Band bottom of a hexagonal array of antidots with space group P3̄m1

A particle in the infinite continuum has H = −∇²/(4π²) + V. The cell is spanned by two unit vectors 120° apart and a perpendicular one of length 1.6. With centres in fractional coordinates, V = 3 in balls of radius 0.25 centred at (1/3, 2/3, 0.2) and (2/3, 1/3, 0.8); V = 6 in balls of radius 0.17 centred at (1/3, 2/3, 0.6) and (2/3, 1/3, 0.4); and V = 0 elsewhere. Bound its least energy E₀.

Bounds are rounded outwards (lower ones down, upper ones up), and each term in a sum's upper bound is rounded up. Percentage widths come from the printed numbers.

The balls fill f = 2×(4π/3)×0.25³/(1.6×√3/2) ≈ 0.09447 and 2×(4π/3)×0.17³/(1.6×√3/2) ≈ 0.029704 of the cell. So ⟨V⟩ ≈ 0.46163, its variance is σ² ≈ 1.7065, and 0 ≤ E₀ ≤ 0.462. Wave vectors are listed in the reciprocal basis, so exp(2πi G·r) is periodic for integers G = (h, j, l), and |G|² = (4/3)[h² + hj + j² + (75/256)l²]. The ground state is periodic, and every wave but the constant has kinetic energy t = |G|² ≥ 0.390625. Temple's bound fails, since 0.390625 doesn't exceed ⟨V⟩. Capping all those t at 0.390625 lowers H to 0.390625 + V minus 0.390625 times the projector on the constant. So E is a lower bound if 0.390625 + V − E is positive, with harmonic mean at least 0.390625. At E = 0.044 that mean is 1/(0.09447/3.346625 + 0.029704/6.346625 + 0.875826/0.346625) ≈ 0.3907.

The Fourier coefficients are V(G) = Σ V f F S, where F = 3(sin x − x cos x)/x³ at x = 2π|G| × radius, and S is the mean of exp(−2πi G·r) over the centres. Let w sum |V(G)|² over a set of equivalent G, so that by Parseval the w total σ². Off the constant, H ≥ t, so by the Schur complement any E below 0.390625 with Σ w/(t − E) ≤ ⟨V⟩ − E is a lower bound. Try E = −0.113, with F and w calculated from unrounded values:

G | count | t | x | F | S | w | w/(t + 0.113) ≤
(0, 0, 1) | 2 | 25/64 | 0.98, 0.67 | 0.907, 0.956 | 0.309, −0.809 | 0.00683 | 0.0136
(1, 0, 0) | 6 | 4/3 | 1.81, 1.23 | 0.707, 0.856 | −0.5, −0.5 | 0.1869 | 0.1293
(0, 0, 2) | 2 | 1.5625 | 1.96, 1.34 | 0.664, 0.833 | −0.809, 0.309 | 0.02263 | 0.0136
(1, 0, 1) | 6 | 331/192 | 2.06, 1.40 | 0.634, 0.817 | −0.978, 0.914 | 0.01104 | 0.0061
(0, 1, 1) | 6 | 331/192 | 2.06, 1.40 | 0.634, 0.817 | 0.669, −0.105 | 0.0663 | 0.0361
(1, 0, 2) | 6 | 139/48 | 2.67, 1.82 | 0.446, 0.706 | −0.105, −0.978 | 0.1115 | 0.0371
(0, 1, 2) | 6 | 139/48 | 2.67, 1.82 | 0.446, 0.706 | 0.914, 0.669 | 0.2390 | 0.0795
(0, 0, 3) | 2 | 225/64 | 2.95, 2.00 | 0.362, 0.652 | −0.809, 0.309 | 0.00444 | 0.0013

The remaining 1.05786, or 62% of σ², has t ≥ 4 and adds at most 0.2572. The total, 0.5738, is under ⟨V⟩ − E ≥ 0.5746, so E₀ ≥ −0.113, which is worse than 0.044, and even than min V.

Now keep all waves below t = Λ, and write [g] for a function's matrix in them. Schur's bound subtracts ([V²] − [V]²)/(Λ − E) from [V]. Capping the kinetic energy at Λ replaces [V] by [1/(Λ + V − E)]⁻¹ − Λ + E, since a positive g is at least [1/g]⁻¹. Either way, E is a lower bound if t plus that matrix has no eigenvalue below E.

waves | Λ | Ritz (upper) | Schur | capped | width/(⟨V⟩ − E₀) | time
1 | 0.391 | 0.47 | −0.89 | 0.04 | 181% | 4 ms
23 | 2.90 | 0.30 | −0.19 | 0.17 | 55% | 7 ms
43 | 4.39 | 0.238 | 0.144 | 0.197 | 17% | 11 ms
135 | 8.85 | 0.229 | 0.206 | 0.211 | 7.6% | 37 ms
391 | 52/3 | 0.2250 | 0.2166 | 0.2180 | 2.9% | 0.3 s
989 | 31.1 | 0.2238 | 0.2203 | 0.2206 | 1.3% | 2.5 s

So 0.2206 ≤ E₀ ≤ 0.2238. The table's percentages take ⟨V⟩ − E₀ as 0.23783. From 135 waves on, the width falls about as Λ^−1.4. The Ritz state has kinetic energy 0.12, and 2.6% and 0.53% of its weight in the two sets of balls, which fill 9.4% and 3.0%.

Second-order perturbation theory has Σw/t ≈ 0.0175 + 0.1402 + 0.0145 + 0.0064 + 0.0385 + 0.0385 + 0.0825 + 0.0013, plus at most 0.2645. Its energy, in [−0.143, 0.123], is provably too low.

At other strengths:

V scaled by | ⟨V⟩ | capped, one wave | E₀ from 391 waves
−1 | −0.462 | −5.622 | [−2.02, −1.89]
0.25 | 0.115 | 0.034 | [0.0907, 0.0916]
1 | 0.462 | 0.044 | [0.2180, 0.2250]
4 | 1.847 | 0.047 | [0.338, 0.369]